Weighted clusters for the SU(3) Heisenberg model on a modulated square lattice, J = (0.3, 0.4, 1, 0.4)

SU(3) spins, each with three colours, sit on an infinite square lattice with a periodic pattern of couplings. Its 2D cell has eight sites (A1 to A4, B1, B2, C, D), and B2(−1,0) is B2 shifted by (−1,0) cells. Each cell's 16 bonds form four symmetry classes:
class 1, J₁ = 0.3: A1–B1, A2–B2(−1,0), A3–B2, A4–B1 (making three-site paths)
class 2, J₂ = 0.4: A1–C(−1,−1), A2–C, A3–C, A4–C(0,−1) (making four-arm stars)
class 3, J₃ = 1: A1–D, A2–D(0,1), A3–D(1,1), A4–D (making four-arm stars)
class 4, J₄ = 0.4: A1–B2(−1,0), A2–B1, A3–B1, A4–B2 (making three-site paths)
H = Σ J Pᵢⱼ counts each bond once. Pᵢⱼ swaps two sites' colours. Bound the ground-state energy per site, e.

Bounds are rounded outwards (lower ones down, upper ones up). Unless stated otherwise, gaps and percentages come from the printed numbers.

Let p₁, p₂, p₃, p₄ be the means of ⟨P⟩ over each class. Then e = 0.15 p₁ + 0.2 p₂ + 0.5 p₃ + 0.2 p₄. The contents of Young diagrams with at most three rows show 2p₁ + 2p₄ ≥ −2 on a four-arm star (B1, A1, A2, A3, A4), 4p₂ ≥ −2 on a four-arm star (C, A2, A3, A4(0,1), A1(1,1)), 4p₃ ≥ −2 on a four-arm star (D, A1, A4, A2(0,−1), A3(−1,−1)) and 2p₂ + 2p₄ ≥ −2 on a square (A1, A4(−1,0), B2(−1,0), C(−1,−1)). Multiplying by 0.075, 0.0375, 0.125 and 0.025 and summing gives e ≥ −0.5250.

Any state bounds e from above. These repeat a unit along the given cell vectors, perhaps with commuting or disjoint gates on top, so that interval arithmetic can evaluate them on the infinite lattice.
optimized unit | repeated by | e ≤
eight unentangled spins | (1,0) (0,1) | 10⁻⁶
one 9-site, one 8-site and one 7-site cluster | (2,1) (1,−1) | −0.2791
one 9-site, one 8-site and one 7-site cluster joined by seven 3-site gates | (2,1) (1,−1) | −0.3255

For Anderson's cluster bound, spread one cell's total couplings, 1.2 for p₁, 1.6 for p₂, 4 for p₃ and 1.6 for p₄, over the matching terms in a cluster, to make an operator W. Averaged over its symmetry copies, ⟨W⟩ = 8e in the ground state, so e ≥ λ/8 for its lowest eigenvalue λ. The weights can be tuned, and other terms added with weights that cancel over equivalent places, since neither changes that average. These are four of 28 clusters tried with tuned weights, each the best trade-off of bound and simplicity in its size range, except III, picked as a weaker contrast:
I, A1 with its four neighbours and two further sites: A1, B1, B2(−1,0), C(−1,−1), D, A3(−1,−1), A4
II, a class-3 bond with its six neighbours and one further site: A1, D, A3(−1,−1), C(−1,−1), A4, B1, A2(0,−1), B2(−1,0), A4(−1,0)
III, B1 with its four neighbours and four further sites: B1, A1, A4, D, A2, A3, C, B2, B2(−1,0)
IV, A1 with its four neighbours and six further sites: A1, B1, B2(−1,0), C(−1,−1), D, A2, A3(−1,−1), A4(−1,0), A4, A2(0,−1), B2(−1,−1)

The table has certified lower bounds on e, with the number of free weights in brackets. The gap is from a row's best bound to the best trial state's energy, relative to 0.6755, that state's depth below the infinite-temperature energy 0.35.
cluster | sites | bonds by class | equal weights | tuned weights | added pair terms | added three-site terms | gap | seconds
I | 7 | 2+2+3+1 | −0.6014 | −0.5492 (4) | none free | −0.5415 (6) | 32% | 0.3
II | 9 | 2+3+4+2 | −0.5403 | −0.4799 (7) | −0.4628 (12) | −0.4562 (27) | 19% | 2
III | 9 | 4+2+2+4 | −0.6905 | −0.6325 (2) | none free | −0.6309 (4) | 45% | 0.7
IV | 11 | 5+3+4+3 | −0.5061 | −0.4541 (11) | −0.4474 (21) | not run | 18% | 7
On IV, tuned weights close 29% of the gap from −0.5061 and added pair terms 3.7%. The 7 sites of I beat the 9 of III by 0.0894.

Number the sites of IV from 1 to 11. Each row's terms share its weight evenly.
for | terms | equal weight | mean in a ground state of that W | tuned weight
p₁ | 1–2 | 0.24 | 0.133 | 0.655
p₁ | 2–9 | 0.24 | −0.500 | 0.184
p₁ | 3–6 | 0.24 | −0.061 | 0.207
p₁ | 7–11 | 0.24 | −0.304 | 0.124
p₁ | 10–11 | 0.24 | −0.455 | 0.03
p₂ | 1–4 | 8/15 | 0.112 | 0.874
p₂ | 4–7 | 8/15 | −0.789 | 0.381
p₂ | 4–8 | 8/15 | −0.737 | 0.345
p₃ | 1–5 | 1 | −0.457 | 1.582
p₃ | 5–7 | 1 | −0.251 | 1.035
p₃ | 5–9 | 1 | −0.597 | 0.686
p₃ | 5–10 | 1 | −0.572 | 0.697
p₄ | 1–3 | 8/15 | −0.676 | 1.011
p₄ | 2–6 | 8/15 | −0.983 | 0.225
p₄ | 3–8 | 8/15 | −0.465 | 0.364
Equal weights let p₂ be −0.789 on 4–7 but 0.112 on the equivalent 1–4. Tuning gives these two terms the weights 0.38 and 0.87, and both means become −0.361 in a mixture of the tuned W's lowest states. For the Young diagrams [4,4,3], [5,3,3], [5,4,2], [6,3,2], [5,5,1], W's lowest levels are −3.6334, −3.6289, −3.4712, −3.4460, −3.1158, and no other sector goes below the least of them. With these rounded weights, interval Cholesky factorization proves W ≥ −3.6334, so e ≥ −0.4542. The table's −0.4541 comes from a separate certificate, with the weights tuned to seven decimals.

That optimum still tells apart operators that the lattice makes equivalent. Added terms equalize the sets (a), (b) and (c) in turn, each the best of up to four tried, using five of the ten further free weights.
set | added terms | mean just before its turn | weight
(a) | P on 1–7 | 0.377 | 0.1
(a) | P on 9–10 | −0.105 | −0.1
(b) | P on 1–10 | 0.128 | 0.088
(b) | P on 7–9 | −0.148 | −0.088
(c) | P on 1–11 | 0.308 | 0.057
(c) | P on 2–7 | 0.269 | 0.006
(c) | P on 2–10 | 0.287 | −0.001
(c) | P on 9–11 | 0.084 | −0.062
The 15 earlier weights are now 0.666, 0.118, 0.16, 0.158, 0.098, 0.925, 0.347, 0.328, 1.533, 0.948, 0.793, 0.726, 1.049, 0.175, 0.376. With this rounding, W ≥ −3.6002, so e ≥ −0.4501, a gain of 0.0041. With unrounded weights, the three steps bring 55%, 22% and 22% of the gain (99% in all, owing to rounding). The table's −0.4474 comes from a separate certificate, with all 21 free weights tuned to seven decimals.

The best lower bound is the table's entry for IV with added pair terms, whose certificate isn't printed. So −0.4474 ≤ e ≤ −0.3255, which is 0.3255 to 0.4474 below the unentangled state's 0. Diagonalizing 8 sites with periods (1,0) (0,1) gives an uncertified −0.3320.
uncertified mean | optimum of cluster IV | best trial state | difference × coefficient in e
p₁ | −0.3278 | −0.1272 | 0.0301
p₂ | −0.3677 | −0.2130 | 0.0309
p₃ | −0.4480 | −0.4317 | 0.0082
p₄ | −0.5032 | −0.2400 | 0.0526
The last column adds up to 0.1218, which differs from cluster IV's gap of 0.1219 owing to rounding.

Retuning cluster II, without added terms, at other values of J₄ gives these bounds, beside its uncertified means:
J₄ | e ≥ | p₁ | p₂ | p₃ | p₄
−0.2 | −0.4656 | −0.46 | −0.44 | −0.46 | 0.79
0 | −0.4013 | −0.44 | −0.49 | −0.48 | 0.33
0.2 | −0.4302 | −0.48 | −0.42 | −0.46 | −0.46
0.6 | −0.5380 | −0.47 | −0.30 | −0.45 | −0.62
0.8 | −0.6026 | −0.44 | −0.22 | −0.45 | −0.67
1.2 | −0.7472 | −0.35 | −0.07 | −0.45 | −0.76
Used as a trial state at another J₄, the original ground state has energy e + (0.5 p₄)(J₄ − 0.4), which can't be below that row's bound. Since e ≤ −0.3255, J₄ = 0 gives p₄ ≤ (−0.4013 + 0.3255)/(−0.2) ≤ 0.379.